Free energy of the repulsive lattice gas on the square lattice

The infinite square lattice has a site at each integer (x,y). Bonds join sites that differ by (1,0) or (0,1). Each site holds n = 0 or 1 particles. The Boltzmann weight has a factor (1/6)^(nᵢnⱼ) for each bond and 4^nᵢ for each site. Bound κ = lim Z^(1/N), where Z sums these weights on a rectangle of N sites with free boundaries. The free energy per site is −kT ln κ.

Bounds are rounded outwards (lower ones down, upper ones up). Gaps and percentages come from the printed numbers.

Let λₙ and μₙ be the growth factors of Z per row on an open strip and on a cylinder, with rows of n sites. Building Z column by column instead uses a matrix S that is symmetric, because the weights are mirror symmetric. Rayleigh's principle for S, with half of a strip as trial vector, gives κ^(n−m) ≥ λₙ/λₘ for odd m < n, and tr Sⁿ gives κⁿ ≤ μₙ for even n (Calkin–Wilf).

Each growth factor is the top eigenvalue of a transfer matrix T. Rows equivalent under spatial symmetry form one class. Entry (i, j) sums the weights of all rows of class j that can follow one of class i.

Strip of 1, on 0, 1: 3T = [3 12; 3 2], so λ₁ = (5 + √145)/6 ≈ 2.8403.
Strip of 2, on 00, 01, 11: 27T = [27 216 72; 27 126 12; 27 36 2] maps (25, 15, 7) to (4419, 2649, 1229), so 1229/7 ≤ 27λ₂ ≤ 4419/25. Numerically, λ₂ ≈ 6.5403.
Cylinder of 2, joined both ways round, on 00, 01, 11: 81T = [81 648 36; 81 378 6; 81 108 1] maps (47, 30, 14) to (23751, 15231, 7061), so 7061/14 ≤ 81μ₂ ≤ 15231/30. Numerically, μ₂ ≈ 6.2608.
Strip of 3, on 000, 001, 010, 011, 101, 111: 243T = [243 1944 972 1296 3888 432; 243 1134 972 756 648 72; 243 1944 162 216 3888 72; 243 1134 162 126 648 12; 243 324 972 216 108 12; 243 324 162 36 108 2] maps (52, 28, 38, 17, 17, 8) to (195588, 105768, 143568, 63798, 64248, 30328), so 63798/17 ≤ 243λ₃ ≤ 30328/8. Numerically, λ₃ ≈ 15.532.
Cylinder of 3, on 000, 001, 011, 111: 729T = [729 8748 5832 216; 729 6318 2592 36; 729 3888 702 6; 729 1458 162 1] maps (15, 10, 6, 3) to (134055, 89775, 54045, 26490), so 26490/3 ≤ 729μ₃ ≤ 54045/6. Numerically, μ₃ ≈ 12.314.
Cylinder of 4, on 0000, 0001, 0011, 0101, 0111, 1111: 6561T = [6561 104976 69984 209952 46656 1296; 6561 83106 40824 122472 17496 216; 6561 61236 23814 34992 4536 36; 6561 61236 11664 107892 4536 36; 6561 39366 6804 20412 1026 6; 6561 17496 1944 5832 216 1] maps (29, 19, 10, 14, 6, 3) to (6107805, 3997755, 2109105, 3008205, 1298205, 625080), so 625080/3 ≤ 6561μ₄ ≤ 1298205/6. Numerically, μ₄ ≈ 32.397.

Each eigenvalue lies between a Rayleigh quotient and the largest ratio (Tv)ᵢ/vᵢ of a positive vector (Collatz–Wielandt), and what follows uses those enclosures unrounded, or the exact values. The table skips some odd n, takes the best m, and gives the least gap so far in ln κ over the estimated entropy, Δ ≈ 0.48 per site.
n | m | κ ≥ | κ ≤ | gap/Δ | time
2 | 1 | 2.3026 | 2.5022 | 17% | <0.01 s
3 | 1 | 2.3384 | – | 14% | <0.01 s
4 | 3 | 2.3646 | 2.3858 | 1.9% | <0.01 s
5 | 3 | 2.3654 | – | 1.8% | <0.01 s
6 | 5 | 2.3660 | 2.3711 | 0.45% | <0.01 s
8 | 7 | 2.3660 | 2.3676 | 0.14% | <0.01 s
10 | 9 | 2.36609 | 2.36661 | 0.046% | 0.01 s
12 | 11 | 2.36609 | 2.36629 | 0.018% | 0.04 s
14 | 13 | 2.366098 | 2.366168 | 0.0062% | 0.2 s
16 | 15 | 2.366098 | 2.366126 | 0.0025% | 0.9 s

Parity matters here: λ₃/λ₂ = 2.3748 exceeds κ and μ₃^(1/3) = 2.309 is below κ. In ln κ, the row n = 4 lies 0.13% of Δ below the best lower bound and 1.7% above the best upper one, whereas the naive λ₄^(1/4) = 2.462 lies 8.3% above the upper.

Altogether 0.861242 ≤ ln κ ≤ 0.861255. Averaging each interaction independently, like Pauling, gives κ ≈ 5 × (7/15)² = 1.0889, whose logarithm lies 162% of Δ below the lower bound.